Linear H₄³⁺ along a magnetic field of 1.2e9 T

Nuclei of charges 1, 1, 1 and 1 are fixed on the z axis at −0.105, −0.035, 0.035 and 0.105, at distances r₁, r₂, r₃ and r₄ from the electron. In atomic units the nonrelativistic electron has H = ½(p + A)² − 2500 − 1/r₁ − 1/r₂ − 1/r₃ − 1/r₄, with A = 2500(−y, x, 0), so B = 5000, and the lowest Landau level is at 0. In the 3D continuum, enclose E, the lowest level with L_z = 0.

Bounds, including those on constants and percentages, are rounded outwards (lower ones down, upper ones up), as are the least and greatest depths. Gaps and percentages come from the printed numbers.

A share 0.078 of p²/2 holds the united charge's level n = 1 at −8/0.078, and lowers the Landau level by 2500(1 − √0.922) ≈ 99.5, so E ≥ −203.

The Landau level n costs 5000n. Let Vₙ(z) be the attraction's element between levels 0 and n. A unit charge at the origin has V₀ = 50·g, with ζ = 50·|z| and g = √π exp(ζ²) erfc ζ. That peaks at √(2500π) ≤ 88.7, where (Vₙ/V₀)² = 1/4, 9/64 and 25/256 for n = 1, 2, 3, and falls as 1/|z| − 0.0002/|z|³. On n ≥ 1, a computed matrix norm gives 1/r ≤ 1.61n√B, so the attraction uses at most 4·1.61/√5000 ≤ 0.092 of those levels' cost. Completing the square on them puts E between the lowest levels of the 1D wells V₀ (of all the nuclei) and
  W = V₀ + Y/0.908,  Y = Σ Vₙχₙ over all n ≥ 1.
Freezing z gives χₙ = Vₙ/(5000n), and Schur's test allows the smoothed χₙ = (5000n + ½p_z²)⁻¹Vₙ. The table's Y is summed from unrounded Vₙ.
z | axial attraction | V₀ | V₁ | V₂ | frozen Y | smoothed Y
0 | 76.2 | 69.2 | 5.25 | 1.1 | 0.0057 | 0.0089
0.035 | ∞ | 123 | 45.3 | 33 | 0.71 | 0.37
0.07 | 72.4 | 65.5 | 5.13 | 1.1 | 0.0054 | 0.0085
0.105 | ∞ | 114 | 44.9 | 33 | 0.70 | 0.36
0.11 | 225 | 92.6 | 26.4 | 16 | 0.18 | 0.15
0.115 | 124 | 77.8 | 16.3 | 8.3 | 0.063 | 0.067
0.125 | 71.7 | 59.3 | 7.14 | 2.5 | 0.011 | 0.015
0.145 | 43.6 | 41.1 | 2.03 | 0.37 | 8.4e-4 | 0.0013
0.205 | 23.3 | 23.0 | 0.239 | 0.010 | 1.1e-5 | 1.3e-5
0.505 | 8.12 | 8.11 | 0.00716 | 2.1e-5 | 1.0e-8 | 1.0e-8

The nodes of u″ = −q²u, q² = 2(depth + ε), count the levels below ε. Take ε = −71.6 with the frozen W's greatest depth in each step, and ε = −49.9 with V₀'s least. Start from u′(0) = 0, by symmetry, and carry q and u′/u unrounded.
z | greatest | q | final u′/u | least | q | final u′/u
0 to 0.02 | 81.5 | 4.45 | −0.397 | 69.2 | 6.21 | −0.776
0.02 to 0.031 | 107 | 8.41 | −1.18 | 81.3 | 7.92 | −1.48
0.031 to 0.038 | 125 | 10.3 | −1.95 | 106 | 10.6 | −2.29
0.038 to 0.048 | 111 | 8.88 | −2.79 | 83.1 | 8.15 | −3.03
0.048 to 0.06 | 83.3 | 4.84 | −3.18 | 69.3 | 6.23 | −3.63
0.06 to 0.09 | 75.2 | 2.68 | −3.76 | 65.4 | 5.57 | −5.13
0.09 to 0.104 | 111 | 8.88 | −5.14 | 75 | 7.09 | −6.28
0.104 to 0.11 | 115 | 9.32 | −5.84 | 92.6 | 9.24 | −7.06
0.11 to 0.13 | 93 | 6.54 | −7.59 | 53.1 | 2.53 | −8.38
0.13 to 0.17 | 53.3 | 6.05i | −8.77 | 30.5 | 6.23i | −10.2
Beyond 0.17 the depths 30.7 and 0 add a node if u′/u < −9.04 and −9.99. With 0 and 1 nodes in z > 0, −71.6 ≤ E ≤ −49.9.

With fine steps, and χ₁ to χ_N smoothed and used in the trial f(z)(|0⟩ + Σχₙ|n⟩):
N | lower | upper | gap/binding | seconds
0 | −59.414 | −59.331 | 0.14% | 0.8
1 | −59.403 | −59.372 | 0.052% | 0.7
3 | −59.399 | −59.382 | 0.029% | 0.8
10 | −59.398 | −59.385 | 0.022% | 0.7
40 | −59.398 | −59.386 | 0.020% | 0.7
Relative gaps use the electron's binding energy at the best upper bound, 59.386, or about 1620 eV. The adiabatic approximation, which keeps V₀ alone, has its level between −59.335 and −59.331. So the fine steps account for a gap of at most 0.0068%, and that approximation misses between 0.085% and 0.12% of the binding. The binding energy is overstated 3.4 times by the shared kinetic energy.

The adiabatic state has ⟨V₀⟩ ≈ 71.6 and √⟨z²⟩ ≈ 0.103 (uncertified), and rms distance from the axis √(2/5000) ≈ 0.0200.

At spacing R the nuclei repel with (13/3)/R:
R | E from | to | total from | to
0.0175 | −81.79 | −81.75 | 165.82 | 165.87
0.035 | −73.47 | −73.44 | 50.33 | 50.37
0.0525 | −65.81 | −65.79 | 16.72 | 16.75
0.07 | −59.40 | −59.38 | 2.50 | 2.53
0.105 | −49.70 | −49.69 | −8.44 | −8.42
0.14 | −42.87 | −42.86 | −11.92 | −11.90
0.28 | −28.58 | −28.56 | −13.11 | −13.08
These points don't bracket a minimum. A lone H with L_z = 0 has its lowest level between −11.88 and −11.87, so at R = 0.28 the ion lies at least 1.20 below that and distant bare nuclei. The loss of a single nucleus isn't tested.